Bounds on Be₂H⁷⁺ (line with spacings R and 3R/2, R = 0.8 bohr) carried over from other molecules

Two electrons move in the continuum around fixed nuclei: H, Be(1) and Be(2) lie on a line in that order, with spacings R and 3R/2, where R = 0.8. In atomic units Ĥ = h₁ + h₂ + 1/r₁₂, with h = −∇²/2 − 1/r_H − 4/r_Be(1) − 4/r_Be(2). Energies omit the nuclear repulsion, 4/0.8 + 16/1.2 + 4/2 ≈ 20.333. The point group is C∞v, of whose rotations about the z axis only multiples of 45° are used to sort the states. How well do certified results for other charges and sizes bound the energy E of its lowest singlet and triplet, with no new integral?

Bounds are rounded outwards (lower ones down, upper ones up), with L/κ and its weighted sum rounded down and the cost of missing charge up. Percentages come from the printed numbers.

Let another molecule have the certified lower bound L, and fit on some of these centres when enlarged κ times. Scaling gives κT − ΣZ/r + 1/r₁₂ ≥ L/κ with its charges Z, where T is the kinetic energy. From a library of solved molecules of comparable charge and size, a linear program picks some, with weights w that use no more repulsion than Ĥ has (Σw ≤ 1), and leave a share t = 1 − Σwκ ≥ 0 of T. If charges totalling z are missing once w is rounded down, they and tT are bounded like a hydrogenic atom, which costs z²/t for singlets and 5z²/(8t) for triplets. Then E is at least Σ wL/κ less that cost. Each row names a molecule, its charges and the centres that it is put on, and κ is the first two centres' distance here over that in the molecule (rounded up if irrational).

singlets of diatomics | L | κ | Z at H | Z at Be(1) | Z at Be(2) | L/κ | w
Li₂⁴⁺ (3, 3) on H, Be(1) | −13.512 | 0.8/1.25 = 0.64 | 3 | 3 | 0 | −21.113 | 0.166
Li₂⁴⁺ (3, 3) on Be(1), Be(2) | −11.539 | 1.2/2 = 0.6 | 0 | 3 | 3 | −19.232 | 0.267
B₂⁸⁺ (5, 5) on Be(1), Be(2) | −34.558 | 1.2/1 = 1.2 | 0 | 5 | 5 | −28.799 | 0.339
C₂¹⁰⁺ (6, 6) on H, Be(2) | −43.354 | 2/1.5 = 4/3 | 6 | 0 | 6 | −32.516 | 0.083
N₂¹²⁺ (7, 7) on Be(1), Be(2) | −65.942 | 1.2/0.8 = 1.5 | 0 | 7 | 7 | −43.962 | 0.142
weighted sum |  | 9346/9375 | 0.996 | 3.988 | 3.988 | −27.3440 | 0.997

With z = 0.004 + 0.012 + 0.012 and t = 29/9375, E ≥ −27.3440 − 0.2535 = −27.5975.

singlets of up to three centres | L | κ | Z at H | Z at Be(1) | Z at Be(2) | L/κ | w
Li₂He⁶⁺ (2, 3, 3) on H, Be(1), Be(2) | −15.638 | 0.8/1 = 0.8 | 2 | 3 | 3 | −19.548 | 0.5
B₂⁸⁺ (5, 5) on Be(1), Be(2) | −34.558 | 1.2/1 = 1.2 | 0 | 5 | 5 | −28.799 | 0.5
weighted sum |  | 1 | 1 | 4 | 4 | −24.1735 | 1

No charge is missing, so E ≥ −24.1735. From above, the library's best singlet trial function for this shape, that of Li₂H⁵⁺ (1, 3, 3) on H, Be(1), Be(2), with κ = 0.8, has T ≤ 8.011, 1/r₁₂ ≤ 0.906 and Σ1/r ≥ 1.488 at H, 3.937 at Be(1) and 3.197 at Be(2), so E ≤ 8.011/0.8² + (0.906 − 1.488 − 4·3.937 − 4·3.197)/0.8 ≤ −23.880.

triplets of diatomics | L | κ | Z at H | Z at Be(1) | Z at Be(2) | L/κ | w
Li₂⁴⁺ (3, 3) on H, Be(1) | −12.860 | 0.8/1.25 = 0.64 | 3 | 3 | 0 | −20.094 | 0.166
Li₂⁴⁺ (3, 3) on Be(1), Be(2) | −11.508 | 1.2/2 = 0.6 | 0 | 3 | 3 | −19.180 | 0.267
B₂⁸⁺ (5, 5) on Be(1), Be(2) | −34.001 | 1.2/1 = 1.2 | 0 | 5 | 5 | −28.335 | 0.339
C₂¹⁰⁺ (6, 6) on H, Be(2) | −43.352 | 2/1.5 = 4/3 | 6 | 0 | 6 | −32.514 | 0.083
N₂¹²⁺ (7, 7) on Be(1), Be(2) | −65.329 | 1.2/0.8 = 1.5 | 0 | 7 | 7 | −43.553 | 0.142
weighted sum |  | 9346/9375 | 0.996 | 3.988 | 3.988 | −26.9455 | 0.997

With z = 0.004 + 0.012 + 0.012 and t = 29/9375, E ≥ −26.9455 − 0.1585 = −27.1040.

triplets of up to three centres | L | κ | Z at H | Z at Be(1) | Z at Be(2) | L/κ | w
Li₂He⁶⁺ (2, 3, 3) on H, Be(1), Be(2) | −15.203 | 0.8/1 = 0.8 | 2 | 3 | 3 | −19.004 | 0.5
B₂⁸⁺ (5, 5) on Be(1), Be(2) | −34.001 | 1.2/1 = 1.2 | 0 | 5 | 5 | −28.335 | 0.5
weighted sum |  | 1 | 1 | 4 | 4 | −23.6695 | 1

No charge is missing, so E ≥ −23.6695. From above, the library's best triplet trial function for this shape, that of Li₂H⁵⁺ (1, 3, 3) on H, Be(1), Be(2), with κ = 0.8, has T ≤ 9.290, 1/r₁₂ ≤ 0.669 and Σ1/r ≥ 1.437 at H, 3.725 at Be(1) and 3.681 at Be(2), so E ≤ 9.290/0.8² + (0.669 − 1.437 − 4·3.725 − 4·3.681)/0.8 ≤ −23.474.

Solving this system directly shows the losses. In brackets is each bound's distance from the direct upper bound, relative to the ionization energy (the ion's ground energy, from a separate trial function, less this level's upper bound: −12.748 + 23.961 = 11.213 for ¹Σ⁺, −12.748 + 23.555 = 10.807 for ³Σ⁺):

spin | direct enclosure | direct, without electron repulsion | carried lower bounds | carried upper bound
singlet | [−23.961834, −23.961779] | −25.502 (14%) | −27.5975 (32%), −24.1735 (1.9%) | −23.880 (0.73%)
triplet | [−23.5552926, −23.5552679] | −24.417 (8.0%) | −27.1040 (33%), −23.6695 (1.1%) | −23.474 (0.75%)

The carried bounds alone put the triplet at least 0.2105 above the singlet.